Order of two Bloch levels at X in a face-centred cubic lattice with space group F4̄3m

A particle in the infinite continuum has H = −∇² + V, with

V = −0.6 C₁ + C₂ − 0.2 C₃ + 0.1 C₄
C₁ = cos x cos y cos z
C₂ = sin x sin y sin z
C₃ = cos 2x + cos 2y + cos 2z
C₄ = cos(2x + 2y) + cos(2x − 2y) + cyclic

Lengths are in units of a/2π and energies of (2πħ/a)²/2m, for a cube of side a. Reciprocal vectors G = (h, j, l) have integer entries that are all even or all odd, and |G|² = h² + j² + l².

At Bloch vector k = (1, 0, 0), sector A is even under (x, y, z) → (x, −z, −y), and odd under (−x, −y, z). Sector B is even under (−x, −z, y) and (x, −z, −y). Bound their lowest levels, E_A and E_B, and Δ = E_B − E_A. “+ cyclic” adds the two images, under x → y → z → x, of all the terms before it in its sum.

Bounds are rounded outwards (lower ones down, upper ones up). Percentages, and bounds on Δ for this V, come from the printed numbers.

Term by term V ≥ −(0.6×1 + 1×1 + 0.2×3 + 0.1×6) = −2.8, and subdividing the cell proves V ≥ v = −0.665.

Sector A has symmetrized waves of kinetic energy 1, 2, 5, …, of which twelve are needed.

function | kinetic energy t | mean square
f₁ = sin x | 1 | 1/2
f₂ = sin y sin z | 2 | 1/4
f₃ = sin x cos 2y + sin x cos 2z | 5 | 1/2
f₄ = cos 2x sin y sin z | 6 | 1/8
f₅ = sin 2x cos y cos z | 6 | 1/8
f₆ = sin 3x | 9 | 1/2
f₇ = cos x sin 2y sin 2z | 9 | 1/8
f₈ = sin x cos 2y cos 2z | 9 | 1/8
f₉ = sin 3y sin z + sin y sin 3z | 10 | 1/2
f₁₀ = sin 3x cos 2y + sin 3x cos 2z | 13 | 1/2
f₁₁ = cos 2x sin 3y sin z + cos 2x sin y sin 3z | 14 | 1/4
f₁₂ = sin 3y sin 3z | 18 | 1/4

C₁f₁ = (1/2) f₅
C₂f₁ = (1/2) f₂ − (1/2) f₄
C₃f₁ = −(1/2) f₁ + f₃ + (1/2) f₆
C₄f₁ = −f₃ + 2 f₈ + f₁₀
Vf₁ = 0.1 f₁ + 0.5 f₂ − 0.3 f₃ − 0.5 f₄ − 0.3 f₅ − 0.1 f₆ + 0.2 f₈ + 0.1 f₁₀
C₁f₂ = (1/4) f₇
C₂f₂ = (1/4) f₁ − (1/4) f₃ + (1/4) f₈
C₃f₂ = −f₂ + f₄ + (1/2) f₉
C₄f₂ = (1/2) f₂ − 2 f₄ − (1/2) f₉ + f₁₁ + (1/2) f₁₂
Vf₂ = 0.25 f₁ + 0.25 f₂ − 0.25 f₃ − 0.4 f₄ − 0.15 f₇ + 0.25 f₈ − 0.15 f₉ + 0.1 f₁₁ + 0.05 f₁₂

So f₁ has energy θ = 1 + 0.1 = 1.1, and squared couplings (after normalization) w₂ = 0.5²/2 = 0.125, w₃ = 0.3² = 0.09, w₄ = 0.5²/4 = 0.0625, w₅ = 0.3²/4 = 0.0225, w₆ = 0.1² = 0.01, w₈ = 0.2²/4 = 0.01 and w₁₀ = 0.1² = 0.01. Orthogonal to f₁ and f₂, H ≥ t + v ≥ 5 − 0.665 = 4.335. So E = 0.973 is a lower bound if the Schur complement of H − E on f₁ and f₂ is nonnegative. Each other function lowers that by at most the product of its couplings over t + v − E, which leaves 1/2 × [[a, b], [b, c]], with
a = 0.127 − 0.09/3.362 − 0.085/4.362 − 0.02/7.362 − 0.01/11.362 ≥ 0.0771
c = 0.6385 − 0.0625/3.362 − 0.04/4.362 − 0.02125/7.362 − 0.0225/8.362 − 0.005/12.362 − 0.00125/16.362 ≥ 0.6046
|b| = |0.25 − 0.075/3.362 − 0.05/4.362 − 0.0125/7.362| ≤ 0.2146
As a > 0 and ac ≥ b², E_A ≥ 0.973. From above, f₁ + u f₂ has energy (1.1 + 0.5 u + 1.125 u²)/(1 + 0.5 u²), and u = −0.4 gives E_A ≤ 1.000.

Sector B starts at t = 1, 2, 5, …, of which twelve are needed.

function | t | mean square
g₁ = cos x | 1 | 1/2
g₂ = cos y cos z | 2 | 1/4
g₃ = cos x cos 2y + cos x cos 2z | 5 | 1/2
g₄ = cos 2x cos y cos z | 6 | 1/8
g₅ = sin 2x sin y sin z | 6 | 1/8
g₆ = cos 3x | 9 | 1/2
g₇ = cos x cos 2y cos 2z | 9 | 1/8
g₈ = sin x sin 2y sin 2z | 9 | 1/8
g₉ = cos 3y cos z + cos y cos 3z | 10 | 1/2
g₁₀ = cos 3x cos 2y + cos 3x cos 2z | 13 | 1/2
g₁₁ = cos 2x cos 3y cos z + cos 2x cos y cos 3z | 14 | 1/4
g₁₂ = cos 3y cos 3z | 18 | 1/4

C₁g₁ = (1/2) g₂ + (1/2) g₄
C₂g₁ = (1/2) g₅
C₃g₁ = (1/2) g₁ + g₃ + (1/2) g₆
C₄g₁ = g₃ + 2 g₇ + g₁₀
Vg₁ = −0.1 g₁ − 0.3 g₂ − 0.1 g₃ − 0.3 g₄ + 0.5 g₅ − 0.1 g₆ + 0.2 g₇ + 0.1 g₁₀
C₁g₂ = (1/4) g₁ + (1/4) g₃ + (1/4) g₇
C₂g₂ = (1/4) g₈
C₃g₂ = g₂ + g₄ + (1/2) g₉
C₄g₂ = (1/2) g₂ + 2 g₄ + (1/2) g₉ + g₁₁ + (1/2) g₁₂
Vg₂ = −0.15 g₁ − 0.15 g₂ − 0.15 g₃ − 0.15 g₇ + 0.25 g₈ − 0.05 g₉ + 0.1 g₁₁ + 0.05 g₁₂

Here θ = 1 − 0.1 = 0.9, and w₂ = 0.3²/2 = 0.045, w₃ = 0.1² = 0.01, w₄ = 0.3²/4 = 0.0225, w₅ = 0.5²/4 = 0.0625, w₆ = 0.1² = 0.01, w₇ = 0.2²/4 = 0.01 and w₁₀ = 0.1² = 0.01. Keeping g₁ and g₂, with E = 0.827 below 5 − 0.665:
a = 0.073 − 0.01/3.508 − 0.085/4.508 − 0.02/7.508 − 0.01/11.508 ≥ 0.0477
c = 0.5115 − 0.0225/3.508 − 0.02125/7.508 − 0.0025/8.508 − 0.005/12.508 − 0.00125/16.508 ≥ 0.5014
|b| = |−0.15 − 0.015/3.508 + 0.0075/7.508| ≤ 0.1533
As a > 0 and ac ≥ b², E_B ≥ 0.827. From above, g₁ + u g₂ has energy (0.9 − 0.3 u + 0.925 u²)/(1 + 0.5 u²), and u = 0.3 gives E_B ≤ 0.855.

So far −0.173 ≤ Δ ≤ −0.118, which already puts B lower. Now let P project on a sector's n functions of least kinetic energy, listed above or not. Ritz's upper bound ignores the rest. Schur's lower bound keeps the couplings to them, but lowers V to −0.665 among them. Aronszajn's lowers W = V + 0.665 ≥ 0 to WP(PWP)⁻¹PW, and also bounds the second level, which Temple's inequality needs.

sector | n | Ritz (upper) | Schur | Aronszajn | Temple | (upper − best lower)/splitting | time
A | 1 | 1.10 | 0.81 | 0.87 | 0.51 | 157% | 4 ms
A | 3 | 0.991 | 0.977 | 0.977 | 0.933 | 9.6% | 5 ms
A | 8 | 0.9803 | 0.9789 | 0.9789 | 0.9702 | 0.96% | 5 ms
A | 18 | 0.9790593 | 0.9790576 | 0.9790576 | 0.9790297 | 0.0012% | 5 ms
B | 1 | 0.900 | 0.792 | 0.807 | 0.605 | 64% | 4 ms
B | 3 | 0.850 | 0.829 | 0.830 | 0.748 | 14% | 4 ms
B | 8 | 0.83342 | 0.83282 | 0.83282 | 0.82676 | 0.41% | 5 ms
B | 18 | 0.8328540 | 0.8328514 | 0.8328514 | 0.8328002 | 0.0018% | 6 ms

Hence −0.1462079 ≤ Δ ≤ −0.1462036, and B is lower. Among all the levels at this k (uncertified), E_A is band 2 and E_B is band 1.

First-order perturbation theory gives Δ = −0.2. Second order gives 1.1 − 0.125/1 − 0.09/4 − 0.085/5 − 0.02/8 − 0.01/12 ≈ 0.93217 for A, which is provably too low, by about 32% of |Δ|. For B it gives 0.9 − 0.045/1 − 0.01/4 − 0.085/5 − 0.02/8 − 0.01/12 ≈ 0.83217, which is provably too low, by about 0.47% of |Δ|.

With λV in place of V, the two unrounded second-order sums predict Δ ≈ −0.2 λ + 0.1 λ².

λ | predicted | certified Δ
−1 | 0.300 | [0.342, 0.343]
0.25 | −0.0438 | [−0.0446, −0.0445]
0.5 | −0.0750 | [−0.0815, −0.0814]
1 | −0.100 | [−0.147, −0.146]
2 | 0 | [−0.285, −0.284]
4 | 0.800 | [−0.633, −0.632]